Grand potential of free fermions on the honeycomb lattice with third neighbours at T = 1/2

The infinite honeycomb lattice with third neighbours has sites A and B in each cell (r₁,r₂). The bonds are A–B, A–B(−1,0), A–B(0,−1), A–B(−1,−1), A–B(−1,1), A–B(1,−1) and their translates, where a bare letter means cell 0. Spinless fermions hop with the one-particle matrix h, whose elements are −1 on every bond, with site energies 1 on A and −1 on B measured from the chemical potential. With Boltzmann's constant 1, bound W = −T ln 2 − Ω, where Ω is the grand potential per site.

Bounds are rounded outwards (lower ones down, upper ones up), and the gaps between them come from the printed numbers.

Over h's eigenvalues ε, Ω = ⟨ε⟩/2 − T⟨ln 2cosh(ε/2T)⟩. So W is the mean of g(x) = (1/2) ln cosh(√x) over the spectrum of x = h². As a sum of T ln(1 + x/ν²) over Matsubara frequencies ν, g has derivatives of alternating sign. The largest absolute row sum of h is 7, so x ≤ 49. The site energies anticommute with the hopping, so x ≥ 1.

Summing the squares in a row of hᵏ gives the diagonal of h²ᵏ.
h²: 7×1² = 7; h⁴: 7² + 6×3² + 12×1² = 115; h⁶: 3×20² + 3×16² + 6×9² + 7² + 6×5² + 9×3² + 6×2² + 21×1² = 2779; h⁸: 115² + 6×82² + 6×46² + 6×37² + 12×14² + 6×8² + 6×3² + 12×2² + 6×1² = 77323.

For k = 0, 1, …, the moments mₖ = ⟨xᵏ⟩ begin 1, 7, 115, 2779, 77323, 2299297, 71158399, 2263114525. The means of (49 − x)xᵏ begin 42, 228, 2856, 58848, 1489530, 41507154. Those of (x − 1)xᵏ begin 6, 108, 2664, 74544, 2221974, 68859102, and with both factors 186, 2628, 55992, 1430682.

A Gauss, Radau or Lobatto rule replaces the spectrum by a few weighted nodes with the same moments up to order K, fixing none, one or both ends of x's range as nodes. The others are the roots of a polynomial that is orthogonal under the weight which vanishes at those ends. The rule integrates a Hermite interpolant of g, whose remainder has one sign, so rules with a node at 1 give lower bounds and the others upper bounds.
K = 1: Lobatto gives (7/8) g(1) + (1/8) g(49) ≈ 0.18978 + 0.39418, so W ≥ 0.583.
   Gauss gives g(7), so W ≤ 0.979.
K = 2: Radau gives (11/17) g(1) + (6/17) g(18) ≈ 0.140 + 0.626, so W ≥ 0.766.
   Radau gives (294/305) g(38/7) + (11/305) g(49) ≈ 0.7934 + 0.1137, so W ≤ 0.908.
K = 3: Lobatto gives (236/407) g(1) + 0.4063 g(438/31) + (15/1081) g(49) ≈ 0.1258 + 0.6229 + 0.0438, so W ≥ 0.792.
   Gauss, from the roots of 11x² − 329x + 1038, gives 0.8498 g(3.585) + 0.150193 g(26.3245) ≈ 0.5195 + 0.3333, so W ≤ 0.853.
K = 4: Radau, from the roots of 15x² − 554x + 3312, gives 0.4180 g(1) + 0.481014 g(7.50228) + 0.1010 g(29.43) ≈ 0.0907 + 0.4931 + 0.2390, so W ≥ 0.822.
   Radau, from the roots of 236x² − 6321x + 18266, gives 0.82185 g(3.2951) + 0.1739 g(23.49) + 0.004212 g(49) ≈ 0.4718 + 0.3612 + 0.0133, so W ≤ 0.847.
K = 5: Lobatto, from the roots of 97448x² − 3304441x + 17353562, gives 0.3737 g(1) + 0.5057 g(6.496) + 0.1190 g(27.41) + 0.001595 g(49) ≈ 0.081 + 0.471 + 0.270 + 0.005, so W ≥ 0.827.
   Gauss, from the roots of 9272x³ − 456267x² + 5516673x − 11912894, gives 0.7406 g(2.750) + 0.1921 g(14.72) + 0.06727 g(31.74) ≈ 0.371 + 0.302 + 0.166, so W ≤ 0.839.

Gaps are relative to the last row's midpoint, W ≈ 0.835, and some odd K are skipped.
K | W ≥ | W ≤ | gap/W
6 | 0.8326 | 0.8377 | 0.61%
7 | 0.8333 | 0.8359 | 0.31%
8 | 0.8343 | 0.8356 | 0.16%
10 | 0.83467 | 0.83497 | 0.036%
12 | 0.834759 | 0.834832 | 0.0087%
14 | 0.834783 | 0.834803 | 0.0024%
16 | 0.8347899 | 0.8347948 | 0.00059%
18 | 0.8347914 | 0.8347928 | 0.00017%
19 | 0.83479164 | 0.83479231 | 8.0×10⁻⁵%
These rules and 20 exact moments took 0.2 s. The high-temperature series begins 7/4 − 115/24 + 2779/90 − 1314491/5040 ≈ −233.0, with growing terms. Over a range of T, K = 8 gives:
T | W ≥ | W ≤
2 | 0.382722 | 0.382723
1 | 0.611997 | 0.612036
1/2 | 0.8343 | 0.8356
1/4 | 0.9897 | 0.9936
1/8 | 1.0754 | 1.0799

Now reverse the hopping's sign on the A–B(−1,−1) bonds.
h²: 7×1² = 7; h⁴: 7² + 2×3² + 16×1² = 83; h⁶: 16² + 2×14² + 2×12² + 8² + 7² + 4×5² + 7×3² + 6×2² + 31×1² = 1267.
The moments become 1, 7, 83, 1267, 21643, 391537, …, first differing at m₂. With the same K for both models, it takes K = 3 to prove that this lowers Ω, by W ≥ 0.8536 against the old bound to more digits, W ≤ 0.8528.